Freezing one spin at a time: a lower bound for an open sawtooth chain of 7 triangles in the Hubbard model

The 15 sites have one orbital each, and the 21 bonds are 1–2–…–8, 1–9, 2–9, 2–10, 3–10, 3–11, 4–11, 4–12, 5–12, 5–13, 6–13, 6–14, 7–14, 7–15 and 8–15. The Hamiltonian is H = −t Σ hᵢⱼ + U Σ nᵢ↑nᵢ↓, where hᵢⱼ = Σσ (c†ᵢσ cⱼσ + h.c.) hops along a bond. Here t = −1 and U = 4, so energies are in units of |t|.

We bound E₀, the lowest energy of this finite lattice model with 16 electrons, from below using only 15×15 matrices.

Bounds are rounded outwards (lower ones down, upper ones up), unless marked “about”. Gaps and percentages come from the printed numbers.

The one-electron levels are −1.926, −1.741, −1.535, −1.382, −1.293, −1.249, −1 (twice), 0.102, 0.421, 0.941, 1.578, 2.218, 2.755 and 3.112, so 16 free electrons close a shell below a gap of 1.102. Minimizing the one-body part and the interaction separately gives about −18.25. From above, the best determinant found, which breaks spin symmetry with |n↑ − n↓| up to 0.77, gives −5.804 and a matrix-product state of bond dimension 200 gives E₀ ≤ −8.464, a correlation energy of 2.660.

Every multiplet has a state with eight electrons of each spin. Write H = H↑ + H↓, where H↑ has the up spins' one-body terms and half of the interaction. The down electrons don't move in H↑ (a Falicov–Kimball model), so its minimum is found by freezing them on eight sites, raising those by 2, and filling the lowest eight levels. H↓ has the same minimum. There are 6,435 patterns, in 1,745 symmetry classes, and all were bounded in interval arithmetic in 0.1 s. These are the lowest eight and the highest two. A bond is cut if just one of its ends holds a frozen electron.

frozen on | equivalent patterns | bonds cut | moving electrons there | energy ≥
{1, 2, 8, 10, 11, 12, 13, 14} | 8 | 14 | 2.46 | −4.8807
{1, 3, 8, 10, 11, 12, 13, 14} | 8 | 14 | 2.47 | −4.8800
{1, 4, 8, 10, 11, 12, 13, 14} | 8 | 14 | 2.47 | −4.8800
{1, 5, 6, 8, 10, 11, 12, 14} | 8 | 14 | 2.42 | −4.8185
{1, 4, 5, 8, 10, 11, 13, 14} | 4 | 14 | 2.42 | −4.8183
{1, 6, 7, 8, 10, 11, 12, 13} | 8 | 14 | 2.41 | −4.8165
{1, 8, 9, 10, 11, 12, 13, 14} | 4 | 14 | 2.54 | −4.7719
{1, 5, 7, 10, 11, 12, 13, 14} | 4 | 14 | 2.52 | −4.7320
{1, 2, 7, 8, 9, 10, 14, 15} | 1 | 4 | not unique | −3.2714
{1, 2, 7, 8, 9, 10, 12, 15} | 2 | 6 | 3.52 | −3.2599

With {1, 2, 8, 10, 11, 12, 13, 14} frozen, the filled levels are −1.855, −1.468, −0.969, −0.606, −0.436, −0.159, −0.017 and 0.630, and the next is 2.050. No pattern cuts more than its 14 bonds. Before rounding, the filled levels add up to the table's first energy, so E₀ ≥ 2×(−4.8807) = −9.7614. That closes 87% of the distance from −18.25 to the upper bound and leaves 49% of the correlation energy.

Nothing yet makes the frozen and the moving electrons share one density, as the two spins do at Sᶻ = 0 in any multiplet. Adding Σ wᵢ(nᵢ↑ − nᵢ↓) to H↑ and subtracting it from H↓ leaves H unchanged, and keeps the halves mirror images. A moving electron now pays wᵢ and a frozen one −wᵢ. The table gives mean densities per spin and site for the pattern above, each rounded on its own, and tuned values of w, with w₁ = 0.

equivalent sites | frozen | moving | trial state | w
1, 8, 9, 15 | 1/2 | 0.59 | 0.54 | 0
2, 7 | 1/2 | 0.65 | 0.55 | 0.06
3, 6 | 0 | 0.77 | 0.55 | −0.03
4, 5 | 0 | 0.77 | 0.54 | −0.07
10, 14 | 1 | 0.28 | 0.51 | −0.07
11, 13 | 1 | 0.23 | 0.50 | −0.15
12 | 1 | 0.23 | 0.50 | −0.17

lowest patterns now | bonds cut | filled levels' sum ≥ | Σw over the pattern | energy ≥
{1, 6, 7, 8, 10, 11, 12, 13} | 14 | −5.0764 | −0.51 | −4.5664
{1, 5, 6, 7, 8, 10, 11, 12} | 14 | −4.9957 | −0.43 | −4.5657
{1, 2, 3, 7, 8, 11, 12, 13} | 14 | −4.9456 | −0.38 | −4.5656
{1, 4, 5, 6, 7, 8, 9, 10} | 14 | −4.7451 | −0.18 | −4.5651
{1, 2, 5, 6, 7, 8, 11, 12} | 14 | −4.8650 | −0.3 | −4.5650
{1, 3, 4, 5, 6, 7, 8, 10} | 14 | −4.7710 | −0.21 | −4.5610

So E₀ ≥ 2×(−4.5664) = −9.1328, and the gap shrinks by 48%, to 25% of the correlation energy. For other U and electron numbers N the same steps give:

U | N | a lowest pattern at w = 0 | bonds cut | E₀ ≥ | with tuned w | E₀ ≤ (determinant)
−4 | 16 | {1, 2, 3, 4, 5, 6, 7, 8} | 14 | −44.413 | −43.572 | −40.784
0.5 | 16 | {1, 3, 8, 10, 11, 12, 13, 14} | 14 | −20.360 | −20.161 | −20.084
2 | 16 | {1, 3, 8, 10, 11, 12, 13, 14} | 14 | −15.293 | −14.649 | −13.602
8 | 16 | {1, 6, 7, 8, 10, 11, 12, 13} | 14 | −1.708 | −1.477 | 2.223
16 | 16 | {1, 4, 5, 6, 7, 8, 10, 11} | 14 | 9.158 | 9.250 | 12.201
4 | 10 | {1, 8, 9, 10, 15} | 6 | −14.901 | −13.798 | −11.393
4 | 12 | {1, 8, 9, 11, 13, 15} | 8 | −15.404 | −13.858 | −10.860
4 | 14 | {1, 9, 10, 11, 12, 13, 14} | 12 | −13.357 | −12.099 | −8.961
4 | 18 | {1, 2, 4, 5, 6, 7, 8, 10, 11} | 14 | −4.230 | −4.001 | −1.272
4 | 20 | {1, 2, 3, 4, 5, 6, 7, 8, 9, 10} | 10 | 2.232 | 3.031 | 5.335
4 | 22 | {1, 2, 3, 4, 5, 6, 7, 8, 9, 11, 15} | 8 | 10.367 | 11.423 | 13.160